Moment hierarchy for the spin-1/2 Heisenberg model on the J₁–J₂ diamond lattice, J = (1, 1)

Spins 1/2 sit on the infinite J₁–J₂ diamond lattice. Its 3D cell has two sites (A1, A2), and A2(1,0,0) is A2 shifted by (1,0,0) cells. Each cell's 16 bonds form two symmetry classes:
class 1, J₁ = 1: A1–A2, A1–A2(1,0,0), A1–A2(0,1,0), A1–A2(0,0,−1) (first neighbours, making a connected net)
class 2, J₂ = 1: A1–A1(1,0,0), A1–A1(0,1,0), A1–A1(0,0,1), A1–A1(1,−1,0), A1–A1(1,0,1), A1–A1(0,1,1), A2–A2(1,0,0), A2–A2(0,1,0), A2–A2(0,0,1), A2–A2(1,−1,0), A2–A2(1,0,1), A2–A2(0,1,1) (second neighbours, making separate nets)
H = Σ J Sᵢ·Sⱼ counts each bond once, with ħ = 1. Bound the ground-state energy per site, e.

Bounds and proved ranges are rounded outwards (lower ends down, upper ends up). Gaps and percentages come from the printed numbers.

Let c₁, c₂ be the means of ⟨S·S⟩ over each class. Then e = 2c₁ + 6c₂. Adding angular momenta shows 3c₂ ≥ −3/4 on a triangle (A1, A1(1,0,0), A1(1,0,1)) and 4c₁ + 6c₂ ≥ −3/2 on a 5-site simplex (A1, A2, A1(−1,0,0), A1(0,−1,0), A1(0,0,1)). Multiplying by 1 and 0.5 and summing gives e ≥ −1.5000.

Any state bounds e from above. These repeat a unit along the given cell vectors, perhaps with commuting or disjoint gates on top, so that interval arithmetic can evaluate them on the infinite lattice.
optimized unit | repeated by | e ≤
22 unentangled spins | (2,−1,2) (1,2,0) (1,−1,−1) | −0.5311
ten spins with 80 commuting gates exp(−iθSᶻSᶻ), one a bond, in local axes | (1,0,0) (1,−1,1) (0,2,3) | −0.7050
one 16-site cluster | (2,0,2) (1,−1,−1) (0,2,0) | −0.6277
one 16-site cluster joined by four 4-site gates | (2,0,2) (1,−1,−1) (0,2,0) | −0.6654

The matrix ⟨P†Q⟩ over any list of operators is positive semidefinite in every state. A ground state averaged over symmetries keeps its energy, so entries can be equated under translations and 48 point operations, and many vanish or coincide by spin symmetries and time reversal. Optimizing over the remaining entries, or moments, is a semidefinite program, whose dual certificate is verified in interval arithmetic. The list is centred on A1, with 1 included, and reach is the sum of an operator's sites' distances from the centre, in bonds. For example, with A1, A2, A1(1,0,0) as sites 0 to 2, the matrix's real part, summed over components, includes
P \ Q | S₀ | S₁ | S₂ | iS₀×S₁ | iS₀×S₂
S₀ | 3/4 | c₁ | c₂ | −c₁ | −c₂
S₁ | c₁ | 3/4 | ⟨S₁·S₂⟩ | c₁ | 0
S₂ | c₂ | ⟨S₁·S₂⟩ | 3/4 | 0 | c₂
iS₀×S₁ | −c₁ | c₁ | 0 | 3/8 − (1/2)c₁ | (1/2)⟨S₁·S₂⟩
iS₀×S₂ | −c₂ | 0 | c₂ | (1/2)⟨S₁·S₂⟩ | 3/8 − (1/2)c₂

rung | operators added (how many) | moments | e ≥ | relative gap to −0.7050 | uncertified c₁, c₂ | seconds
1 | Sᵢ to reach 1 (17) | 7 | −1.5938 | 126% | −0.09, −0.23 | <0.1
2 | Sᵢ·Sⱼ on bonds to reach 2 (58) | 61 | −1.2571 | 78% | −0.09, −0.18 | <0.1
3 | Sᵢ×Sⱼ on bonds to reach 2 (58) | 141 | −1.1288 | 60% | −0.09, −0.16 | <0.1
4 | rank-2 SᵢSⱼ on bonds to reach 2 (58) | 141 | −1.1288 | 60% | −0.09, −0.16 | <0.1
5 | products of spins two steps apart to reach 2 (432) | 1015 | −0.9317 | 32% | −0.08, −0.13 | 2
6 | Sᵢ to reach 2 (83); Sᵢ·Sⱼ on bonds to reach 3 (214); Sᵢ×Sⱼ on bonds to reach 3 (214); rank-2 SᵢSⱼ on bonds to reach 3 (214) | 2514 | −0.9083 | 29% | −0.08, −0.12 | 21
Rank 2 is the symmetric traceless part of the tensor product, and pairs two steps apart get all three products. The levels of a 5-site simplex require 4c₁ + 6c₂ ≥ −1.5, but rung 1 has −1.74. Rung 2 has −1.44.

Starting from rung 5's −0.9317, each group of operators is either dropped or extended by one shell, and the extensions' gains were used to choose rung 6:
operators | e ≥ if dropped | next reach (how many) | moments | e ≥ if extended
Sᵢ | −0.9317 | 2 (83) | 1015 | −0.9317
Sᵢ·Sⱼ on bonds | −0.9350 | 3 (214) | 1527 | −0.9317
Sᵢ×Sⱼ on bonds | −0.9317 | 3 (214) | 2018 | −0.9317
rank-2 SᵢSⱼ on bonds | −0.9348 | 3 (214) | 2514 | −0.9317
products of spins two steps apart | −1.1288 | not run | – | –
Dropping products of spins two steps apart costs most, 0.1971 or 87% of that rung's gap. Adding Sᵢ·Sⱼ on bonds gained 0.3367 at first, but only 0.0033 of that is lost by dropping them now.

Rung 6 raises the −1.5000 worked out above to −0.9083, with a separate certificate that isn't printed. So −0.9083 ≤ e ≤ −0.7050, which is 0.1739 to 0.3772 below the unentangled state's −0.5311. Minimizing and maximizing a mean under rung 5 and e ≤ −0.7050 bounds it too.
symmetry-averaged mean | rung 6, uncertified | best trial state | proved range
c₁ | −0.082 | −0.047 | −0.233 to 0.055
c₂ | −0.124 | −0.102 | −0.142 to −0.040
S·S on A1–A2(1,1,0) (2 steps) | 0.050 | not run | −0.083 to 0.124
S·S on A1–A1(1,1,1) (2 steps) | 0.102 | not run | −0.176 to 0.247
S·S on A1–A2(1,1,−1) (3 steps) | −0.069 | not run | ≥ −0.664
S·S on A1–A2(1,−1,1) (3 steps) | −0.087 | not run | ≥ −0.301

At other values of the spin S, rung 5 and a state with commuting gates, its repeating unit and angles chosen afresh for each row, give these bounds, beside the rung's uncertified means, all divided by S²:
S | e/S² ≥ | e/S² ≤ | relative gap | c₁ | c₂ | S·S on A1–A2(1,1,0)
1 | −3.0102 | −2.4652 | 22% | −0.23 | −0.43 | 0.18
3/2 | −2.7362 | −2.3483 | 17% | −0.20 | −0.39 | 0.18
2 | −2.5952 | −2.2903 | 13% | −0.18 | −0.37 | 0.18
5/2 | −2.5087 | −2.2556 | 11% | −0.17 | −0.36 | 0.17
3 | −2.4495 | −2.2325 | 9.7% | −0.16 | −0.35 | 0.17